A rotating quantum dot: 4 electrons (3 up, 1 down) with angular momentum 10 at coupling 1/4

In the 2D continuum and in oscillator units, 4 electrons (3 up, 1 down) have H = Σ (pᵢ² + rᵢ²)/2 + Σ 1/(4rᵢⱼ), with six pairs. Bound the lowest energy E with total angular momentum 10.

Final and intermediate bounds are rounded outwards (lower ones down, upper ones up), with their coefficients rounded in the safe direction. Gaps come from the printed bounds.

1. No repulsion. Angular momentum 10 takes at least 10 quanta, so E ≥ 10 + 4 = 14.

2. A tangent. 1/r is convex in r², so 1/r ≥ 3/(2d) − r²/(2d³) for any d > 0, which leaves a solvable oscillator. The sum of rᵢⱼ² is the particle number times the sum of squared distances from the centre of mass, so only the relative modes soften, to a frequency Ω. Here Ω² = 1 − 1/d³ and the constant is 2.25/d. The 10 quanta cost 1 each in the centre of mass and Ω < 1 otherwise, so with zero-point motion the oscillators give at least 1 + 13Ω. At and near the optimized d:
d = 2.7: Ω = √(1 − 1/2.7³) ≥ 0.9742 and E ≥ 1 + 13·0.9742 + 2.25/2.7 ≥ 14.4979
d = 3: Ω = √(1 − 1/3³) ≥ 0.9813 and E ≥ 1 + 13·0.9813 + 2.25/3 = 14.5069
d = 3.7: Ω = √(1 − 1/3.7³) ≥ 0.9900 and E ≥ 1 + 13·0.9900 + 2.25/3.7 ≥ 14.4781

3. The hyperradius. With ρ² = Σ rᵢⱼ²/4, convexity bounds the repulsion by g/ρ, where g = (1/4)·6^(3/2)/√4 ≥ 1.8371. States with exactly 10 quanta have densities ρʲexp(−ρ²) with j ≤ 25, so ⟨ρ⟩ ≤ Γ(27/2)/Γ(13) ≤ 3.5711, and the others lie at least 2 higher. By Bazley's projection, E ≥ 14 + min(1.8371/3.5711, 2) ≥ 14.5144.

4. A determinant. Fill the unit oscillator's orbitals, labelled by right and left circular quanta: (0,0) (1,0) (2,0) for spin up; (7,0) for spin down. The pair distribution follows from the form factors ⟨a|e^(ik·r)|b⟩, quoted without e^(−x/2), where x = k²/2. Each mode contributes the Laguerre polynomial Lₙ(y) on the diagonal, and the squared modulus (m!/n!)y^(n−m)[Lₘ^(n−m)(y)]² between m < n quanta, with y = x/2. The squared form factors between different orbitals are x/2 for (0,0)(1,0); x²/8 for (0,0)(2,0); x − x²/2 + x³/16 for (1,0)(2,0).
The diagonal form factors sum to 4 − 5x + 11x²/4 − 35x³/48 + 35x⁴/384 − 7x⁵/1280 + 7x⁶/46080 − x⁷/645120, whose square is 16 − 40x + 47x² − 100x³/3 + 187x⁴/12 − 4.965625x⁵ + 49x⁶/45 − 53071x⁷/322560 + 88427x⁸/5160960 − 18997x⁹/15482880 + 331x¹⁰/5529600 − 43x¹¹/22118400 + 17x¹²/424673280 − x¹³/2123366400 + x¹⁴/416179814400.
Exchange removes the sum of all squared moduli, 3 + 3x²/4 − x³/8 + x⁴/64 (spin up) and 1 − 7x + 35x²/2 − 119x³/6 + 1169x⁴/96 − 2149x⁵/480 + 6041x⁶/5760 − 41x⁷/252 + 12601x⁸/737280 − 2713x⁹/2211840 + 331x¹⁰/5529600 − 43x¹¹/22118400 + 17x¹²/424673280 − x¹³/2123366400 + x¹⁴/416179814400 (spin down).
Halving the rest, Σ⟨e^(ik·rᵢⱼ)⟩ = (6 − 33x/2 + 115x²/8 − 107x³/16 + 217x⁴/128 − 469x⁵/1920 + 77x⁶/3840 − 197x⁷/215040 + 11x⁸/516096 − x⁹/5160960)e^(−x). By Fourier transformation, xʲe^(−x) adds to ⟨rˢ⟩ the Gaussian's value times (−s/2)(1 − s/2)…(j − 1 − s/2).
In Σ⟨1/rᵢⱼ⟩ the powers of x count as 1, 1/2, 3/4, 15/8, … times √(π/2), which gives (6 − 33/4 + 345/32 − 1605/128 + 22785/2048 − 29547/4096 + 53361/16384 − 253539/262144 + 353925/2097152 − 109395/8388608)·√(π/2) ≤ 2.9447.
Its centre of mass isn't in the ground state, so the determinant is kept whole, with the oscillator energy 14, half of it kinetic.

5. The upper bound. Stretching that state by t gives ⟨H⟩ ≤ 7/t² + 7t² + 0.73618/t. At t = 1.013, E ≤ 14.7315.

Result: 14.5144 ≤ E ≤ 14.7315. Relative to the trial energy's rise above step 1, 0.7315, the gaps are 30.7% (tangent) and 29.7% (hyperradius).

The single tangent and the same determinant at other couplings, with gaps relative to the upper bound's rise above 14:
Coupling 0.05: 14.10180 ≤ 1 + 13·√(1 − 0.2/2.95³) + 0.45/2.95 ≤ E ≤ 7(1.003² + 1/1.003²) + 0.147235/1.003 ≤ 14.14705, a gap of 30.8%
Coupling 0.15: 14.30474 ≤ 1 + 13·√(1 − 0.6/3³) + 1.35/3 ≤ E ≤ 7(1.008² + 1/1.008²) + 0.441705/1.008 ≤ 14.43998, a gap of 30.7%
Coupling 0.375: 14.7587 ≤ 1 + 13·√(1 − 1.5/3³) + 3.375/3 ≤ E ≤ 7(1.02² + 1/1.02²) + 1.1042625/1.02 ≤ 15.0936, a gap of 30.6%
Coupling 0.625: 15.2585 ≤ 1 + 13·√(1 − 2.5/3³) + 5.625/3 ≤ E ≤ 7(1.03² + 1/1.03²) + 1.8404375/1.03 ≤ 15.8114, a gap of 30.5%
Coupling 1.25: 16.4880 ≤ 1 + 13·√(1 − 5/3.1³) + 11.25/3.1 ≤ E ≤ 7(1.06² + 1/1.06²) + 3.680875/1.06 ≤ 17.5677, a gap of 30.3%

Second case. 4 electrons (2 up, 2 down) have H = Σ (pᵢ² + rᵢ²)/2 + Σ 1/(4rᵢⱼ), with six pairs.

1. No repulsion. As in the last case.

2. A tangent. As in the last case.

3. The hyperradius. As in the last case.

4. A determinant. Fill the unit oscillator's orbitals, labelled by right and left circular quanta: (0,0) (1,0) for spin up; (4,0) (5,0) for spin down. The squared form factors between different orbitals are x/2 for (0,0)(1,0); 5x/2 − 5x² + 15x³/4 − 65x⁴/48 + 101x⁵/384 − 11x⁶/384 + x⁷/576 − x⁸/18432 + x⁹/1474560 for (4,0)(5,0).
The diagonal form factors sum to 4 − 5x + 2x² − 7x³/24 + x⁴/64 − x⁵/3840, whose square is 16 − 40x + 41x² − 67x³/3 + 169x⁴/24 − 1.325x⁵ + 173x⁶/1152 − 13x⁷/1280 + 73x⁸/184320 − x⁹/122880 + x¹⁰/14745600.
Exchange removes the sum of all squared moduli, 2 + x²/4 (spin up) and 2 − 4x + 17x²/4 − 7x³/3 + 79x⁴/96 − 47x⁵/240 + 71x⁶/2304 − 7x⁷/2304 + 13x⁸/73728 − x⁹/184320 + x¹⁰/14745600 (spin down).
Halving the rest, Σ⟨e^(ik·rᵢⱼ)⟩ = (6 − 18x + 73x²/4 − 10x³ + 199x⁴/64 − 271x⁵/480 + 275x⁶/4608 − 41x⁷/11520 + 9x⁸/81920 − x⁹/737280)e^(−x).
In Σ⟨1/rᵢⱼ⟩ the powers of x count as 1, 1/2, 3/4, 15/8, … times √(π/2), which gives (6 − 9 + 219/16 − 75/4 + 20895/1024 − 17073/1024 + 317625/32768 − 123123/32768 + 3648645/4194304 − 765765/8388608)·√(π/2) ≤ 2.9883.
Its centre of mass isn't in the ground state, so the determinant is kept whole, with the oscillator energy 14, half of it kinetic.

5. The upper bound. Stretching that state by t gives ⟨H⟩ ≤ 7/t² + 7t² + 0.74708/t. At t = 1.013, E ≤ 14.7422.

Result: 14.5144 ≤ E ≤ 14.7422. Relative to the trial energy's rise above step 1, 0.7422, the gaps are 31.7% (tangent) and 30.7% (hyperradius).

The single tangent and the same determinant at other couplings, with gaps relative to the upper bound's rise above 14:
Coupling 0.05: 14.10180 ≤ 1 + 13·√(1 − 0.2/2.95³) + 0.45/2.95 ≤ E ≤ 7(1.003² + 1/1.003²) + 0.149415/1.003 ≤ 14.14922, a gap of 31.8%
Coupling 0.15: 14.30474 ≤ 1 + 13·√(1 − 0.6/3³) + 1.35/3 ≤ E ≤ 7(1.008² + 1/1.008²) + 0.448245/1.008 ≤ 14.44647, a gap of 31.7%
Coupling 0.375: 14.7587 ≤ 1 + 13·√(1 − 1.5/3³) + 3.375/3 ≤ E ≤ 7(1.02² + 1/1.02²) + 1.1206125/1.02 ≤ 15.1097, a gap of 31.6%
Coupling 0.625: 15.2585 ≤ 1 + 13·√(1 − 2.5/3³) + 5.625/3 ≤ E ≤ 7(1.03² + 1/1.03²) + 1.8676875/1.03 ≤ 15.8378, a gap of 31.5%
Coupling 1.25: 16.4880 ≤ 1 + 13·√(1 − 5/3.1³) + 11.25/3.1 ≤ E ≤ 7(1.06² + 1/1.06²) + 3.735375/1.06 ≤ 17.6192, a gap of 31.3%

Those upper bounds use this case's own determinant. H doesn't involve spin, so every level of the more polarized first case also occurs here, and its upper bounds carry over. At coupling 1/4 that improves 14.7422 to E ≤ 14.7315.